Replacing an exponential by a rational function for an exponential well in three dimensions

(a) A particle in three dimensions has H = −∇² + V with V = −1/r − 80e^(−r) (ħ²/2m = 1). E₀ is its lowest energy with angular momentum ℓ = 2. Enclose E₀ using only rational arithmetic for the lower bound.
(b) As in (a), with V = −2/r − 80e^(−r).

Bounds are rounded outwards (lower ones down, upper ones up). Gaps and percentages come from the rounded numbers as printed.

(a) Writing ψ = r²Yf(r), with Y a spherical harmonic, makes f a radial function in 7 dimensions, with ∇²f = f″ + 6f′/r and weight r⁶.

For real W(r), integrating ‖f′ + Wf‖² by parts gives H = A†A + U, with A = d/dr + W and U = V + div W − W², where div W = W′ + 6W/r (it is enough to treat f that vanish near r = 0). As A†A ≥ 0, E₀ ≥ inf U, and a number lies under U if the difference can be written with no negative term. Cutting the series of e^r makes the well deeper, so V may be replaced by a rational function under it.

With V ≥ −1/r − 80/(1 + r) and W = 3,
  div W − W² = −9(r − 2)/r
  r(r + 1)(U + 129/4) = 93r²/4 − 159r/4 + 17 = (93/4)(r − 53/62)² + 5/496 ≥ 0
so E₀ ≥ −129/4 > −32.3.

With V ≥ −1/r − 80/(1 + r + r²/2) and W = (54r + 1)/(3(r² + 2r + 2)),
  div W − W² = −(2106r³ − 1848r² − 2297r − 36)/(9r(r² + 2r + 2)²)
  (r² + 2r + 2)²(U + 24) = 24r⁴ + 95r³ − 206r² + 208r/3 + 209/9 = (r − 11/12)²(24r² + 139r + 304/11) + 34r²/33 + 461r/144 ≥ 0
so E₀ ≥ −24.

Upper bound. With the true V, f = e^(−ar) has ⟨H⟩ = a² − a/3 − 80(2a/(2a + 1))⁷, least near a = 3.79. For a = 4, E₀ ≤ 16 − 4/3 − 80(8/9)⁷ < −20.4.

So −24.0 ≤ E₀ ≤ −20.4, a gap of 25% of the kinetic energy (14.5). Numerically (uncertified) E₀ ≈ −20.92. On the same scale the lower bounds −32.3 and −24.0 miss it by 78% and 21%, and the upper by 3.6%.

(b) With V ≥ −2/r − 80/(1 + r) and W = (5r + 2)/(r + 1),
  div W − W² = −(25r³ − 10r² − 41r − 12)/(r(r + 1)²)
  r(r + 1)²(U + 131/4) = 31r³/4 − 13r²/2 − 41r/4 + 10 = (r − 1)²(31r/4 + 9) + 1 ≥ 0
so E₀ ≥ −131/4 > −32.8.

With V ≥ −2/r − 80/(1 + r + r²/2) and W = 2(27r + 1)/(3(r² + 2r + 2)),
  div W − W² = −2(1053r³ − 876r² − 1162r − 36)/(9r(r² + 2r + 2)²)
  (r² + 2r + 2)²(U + 76/3) = 76r⁴/3 + 298r³/3 − 598r²/3 + 184r/3 + 212/9 = r(r − 5/6)²(76r/3 + 1274/9) + 19(r − 1)² + 167r/162 + 41/9 ≥ 0
so E₀ ≥ −76/3 > −25.4.

Upper bound. With the true V, f = e^(−ar) has ⟨H⟩ = a² − 2a/3 − 80(2a/(2a + 1))⁷, least near a = 3.87. For a = 4, E₀ ≤ 16 − 8/3 − 80(8/9)⁷ < −21.7.

So −25.4 ≤ E₀ ≤ −21.7, a gap of 24% of the kinetic energy (15.2). Numerically (uncertified) E₀ ≈ −22.19. On the same scale the lower bounds −32.8 and −25.4 miss it by 70% and 21%, and the upper by 3.2%.